Where Temple's bound loses for ¹A′, ³A′ and ³A″ in LiH₂³⁺ (isosceles triangle with apex angle 120°, R = 0.8 bohr)

Two electrons move in the continuum around fixed nuclei: Li and H(2) are each a distance R from H(1), at an angle of 120°, where R = 0.8. In atomic units Ĥ = h₁ + h₂ + 1/r₁₂, with h = −∇²/2 − 3/r_Li − 1/r_H(1) − 1/r_H(2). Energies omit the nuclear repulsion, 1/0.8 + 3/0.8 + 3/1.386 ≈ 7.165. The point group is Cs, with Li at (0.42, 0, 0), H(1) at (−0.33, −0.26, 0) and H(2) at (−0.94, 0.26, 0). In each of the sectors ¹A′ (totally symmetric), ³A′ and ³A″ (transforming like z), the levels are E₀ ≤ E₁ ≤ …, with each multiplet counted once. How is a trial function's residual spread over kinetic energy, and what does weighting it gain?

Bounds are rounded outwards (lower ones and ρ down, upper ones up), and gaps and percentages come from the printed numbers. Gaps, w and w·m are rounded up, and shares of ‖r‖² down.

Certified lower bounds on the levels of h include −6.544 (1a′), −3.500 (2a′), −2.571 (3a′), −2.489 (1a″), −2.147 (4a′), −1.405 (2a″) and −1.295 (3a″). Their sums bound the levels of Ĥ, as the repulsion is positive. Bazley's projection, 1/r₁₂ ≥ (Q r₁₂ Q)⁻¹ with Q spanned by the pairs of 27 orbitals, restores part of it:

sector | some low configurations without repulsion | Bazley's E₀ ≥ | Bazley's E₁ ≥
¹A′ | (1a′)² −13.088, 1a′ 2a′ −10.044, 1a′ 3a′ −9.115 | −11.482 | −9.014
³A′ | 1a′ 2a′ −10.044, 1a′ 3a′ −9.115, 1a′ 4a′ −8.691 | −9.233 | −8.347
³A″ | 1a′ 1a″ −9.033, 1a′ 2a″ −7.949, 1a′ 3a″ −7.839 | −8.274 | −7.544

For a normalized ψ of K symmetrized correlated Gaussians, λ = ⟨Ĥ⟩ is an upper bound and r = (Ĥ − λ)ψ is the residual. If λ < ρ ≤ E₁, then (Ĥ − E₀)(Ĥ − ρ) ≥ 0, which gives Temple's E₀ ≥ λ − ‖r‖²/(ρ − λ). Even with half its kinetic energy, h is certified to stay above −11.4. So with T the electrons' kinetic energy and any s > 0, Ĥ + c ≥ (T + s)/2 for c = 22.8 + s/2. Dividing the product by Ĥ + c discounts the residual's short wavelengths, and gives the weighted bound E₀ ≥ λ − μ(ρ + c)/(ρ − λ) for a certified μ ≥ 2⟨r|(T + s)⁻¹|r⟩. Both norms are rounded up far enough to cover the rounding of λ.

Both norms come from m(t) = ⟨r|exp(−tT)|r⟩, in which kinetic energies above about 1/t are damped: ‖r‖² = m(0), and μ must be at least 2∫exp(−st)m(t)dt over t > 0. That integrand is convex, so trapezoids overestimate it, and any μ ≥ Σ w·m will do. The weight w is exp(−st) times the lengths of the intervals beside t, with 2/s for the unbounded one. Each sector's first table has m for several bases, and that sum for the largest, all rounded up. Its second compares some smaller bases' gaps with their error, estimated by the height δ of their λ above the best one.

¹A′ has ρ = −9.014, s = 5 and c = 25.3:

t | m, K = 16 | m, K = 64 | m, K = 256 | w | w·m
0 | 8.71 | 1.73 | 0.337 | 1.00×10⁻⁶ | 3.37×10⁻⁷
1×10⁻⁶ | not computed | not computed | 0.0144 | 5.00×10⁻⁶ | 7.20×10⁻⁸
5×10⁻⁶ | not computed | not computed | 0.00416 | 1.90×10⁻⁵ | 7.91×10⁻⁸
2×10⁻⁵ | not computed | 0.146 | 0.00150 | 9.50×10⁻⁵ | 1.43×10⁻⁷
0.0001 | 2.24 | 0.0555 | 0.000544 | 0.000480 | 2.62×10⁻⁷
0.0005 | 0.824 | 0.0167 | 0.000189 | 0.00190 | 3.60×10⁻⁷
0.002 | 0.338 | 0.00535 | 6.79×10⁻⁵ | 0.00941 | 6.39×10⁻⁷
0.01 | 0.0839 | 0.00141 | 1.66×10⁻⁵ | 0.0457 | 7.59×10⁻⁷
0.05 | 0.0133 | 0.000231 | 2.21×10⁻⁶ | 0.148 | 3.28×10⁻⁷
0.2 | 0.00204 | 2.71×10⁻⁵ | 1.94×10⁻⁷ | 0.203 | 3.94×10⁻⁸

The sum is at most 3.02×10⁻⁶. With μ = 3.02×10⁻⁶ and λ = −11.3689525 the gap is 3.02×10⁻⁶·16.286/2.3549525 ≤ 0.0000209, against Temple's 0.337/2.3549525 ≤ 0.144. So E₀ ∈ [−11.3689734, −11.3689525].

K | λ | δ | ‖r‖² | μ | Temple gap/δ | weighted gap/δ
2 | −11.126 | 0.243 | 36.0 | 0.449 | 70 | 14
4 | −11.274 | 0.0950 | 25.2 | 0.175 | 117 | 13
8 | −11.340 | 0.0290 | 18.2 | 0.0632 | 270 | 15
16 | −11.3633 | 0.00565 | 8.71 | 0.0130 | 656 | 16
64 | −11.36885 | 0.000103 | 1.73 | 0.000263 | 7133 | 18

³A′ has ρ = −8.347, s = 5 and c = 25.3:

t | m, K = 16 | m, K = 64 | m, K = 256 | w | w·m
0 | 8.15 | 1.85 | 0.398 | 5.00×10⁻⁶ | 1.99×10⁻⁶
5×10⁻⁶ | not computed | not computed | 0.0119 | 2.00×10⁻⁵ | 2.38×10⁻⁷
2×10⁻⁵ | not computed | 0.315 | 0.00441 | 9.50×10⁻⁵ | 4.19×10⁻⁷
0.0001 | 3.09 | 0.130 | 0.00166 | 0.000480 | 7.97×10⁻⁷
0.0005 | 1.38 | 0.0404 | 0.000635 | 0.00190 | 1.21×10⁻⁶
0.002 | 0.648 | 0.0154 | 0.000268 | 0.00941 | 2.53×10⁻⁶
0.01 | 0.165 | 0.00430 | 8.58×10⁻⁵ | 0.0457 | 3.93×10⁻⁶
0.05 | 0.0303 | 0.000719 | 1.51×10⁻⁵ | 0.148 | 2.24×10⁻⁶
0.2 | 0.00408 | 8.84×10⁻⁵ | 1.72×10⁻⁶ | 0.203 | 3.50×10⁻⁷

The sum is at most 1.38×10⁻⁵. With μ = 1.38×10⁻⁵ and λ = −9.219958 the gap is 1.38×10⁻⁵·16.953/0.872958 ≤ 0.000268, against Temple's 0.398/0.872958 ≤ 0.456. So E₀ ∈ [−9.220226, −9.219958].

K | λ | δ | ‖r‖² | μ | Temple gap/δ | weighted gap/δ
2 | −8.899 | 0.321 | 27.2 | 0.458 | 154 | 44
4 | −9.063 | 0.157 | 19.0 | 0.207 | 169 | 31
8 | −9.168 | 0.0520 | 12.6 | 0.0923 | 295 | 37
16 | −9.207 | 0.0130 | 8.15 | 0.0239 | 729 | 36
32 | −9.2176 | 0.00236 | 4.28 | 0.00504 | 2083 | 42

³A″ has ρ = −7.544, s = 5 and c = 25.3:

t | m, K = 16 | m, K = 64 | m, K = 256 | w | w·m
0 | 5.51 | 1.34 | 0.430 | 5.00×10⁻⁶ | 2.15×10⁻⁶
5×10⁻⁶ | not computed | not computed | 0.0113 | 2.00×10⁻⁵ | 2.26×10⁻⁷
2×10⁻⁵ | not computed | 0.140 | 0.00469 | 9.50×10⁻⁵ | 4.46×10⁻⁷
0.0001 | 1.47 | 0.0566 | 0.00202 | 0.000480 | 9.70×10⁻⁷
0.0005 | 0.486 | 0.0204 | 0.000829 | 0.00190 | 1.58×10⁻⁶
0.002 | 0.209 | 0.00731 | 0.000349 | 0.00941 | 3.29×10⁻⁶
0.01 | 0.0601 | 0.00207 | 0.000114 | 0.0457 | 5.21×10⁻⁶
0.05 | 0.0143 | 0.000377 | 2.31×10⁻⁵ | 0.148 | 3.42×10⁻⁶
0.2 | 0.00213 | 5.21×10⁻⁵ | 3.44×10⁻⁶ | 0.203 | 6.99×10⁻⁷

The sum is at most 1.80×10⁻⁵. With μ = 1.80×10⁻⁵ and λ = −8.261123 the gap is 1.80×10⁻⁵·17.756/0.717123 ≤ 0.000446, against Temple's 0.430/0.717123 ≤ 0.600. So E₀ ∈ [−8.261569, −8.261123].

K | λ | δ | ‖r‖² | μ | Temple gap/δ | weighted gap/δ
2 | −8.050 | 0.211 | 22.1 | 0.336 | 207 | 56
4 | −8.185 | 0.0761 | 15.7 | 0.123 | 322 | 45
8 | −8.240 | 0.0211 | 10.2 | 0.0374 | 695 | 45

At most 2.72 m(t) of ‖r‖² can lie at kinetic energies T < 1/t, so the rest lies higher. That share is shown for the largest basis, using a lower bound on its ‖r‖². The table also gives the factors by which the error and the two norms fall as K grows, and the enclosure's width relative to the ionization energy (the ion's ground energy, from a separate trial function, less this level's upper bound: −6.541 + 11.368 = 4.827 for ¹A′, −6.541 + 9.219 = 2.678 for ³A′, −6.541 + 8.261 = 1.720 for ³A″).

sector | share of ‖r‖² | K | δ falls by | μ by | ‖r‖² by | width | seconds for the largest basis
¹A′ | 1 − 2.72·0.0144/0.336 ≥ 88% at T > 1000000 | 8 → 64 | 282 | 240 | 11 | 0.00043% | 56
³A′ | 1 − 2.72·0.0119/0.397 ≥ 91% at T > 200000 | 8 → 32 | 22 | 18 | 2.9 | 0.010% | 54
³A″ | 1 − 2.72·0.0113/0.428 ≥ 92% at T > 200000 | 2 → 8 | 10 | 9.0 | 2.2 | 0.026% | 95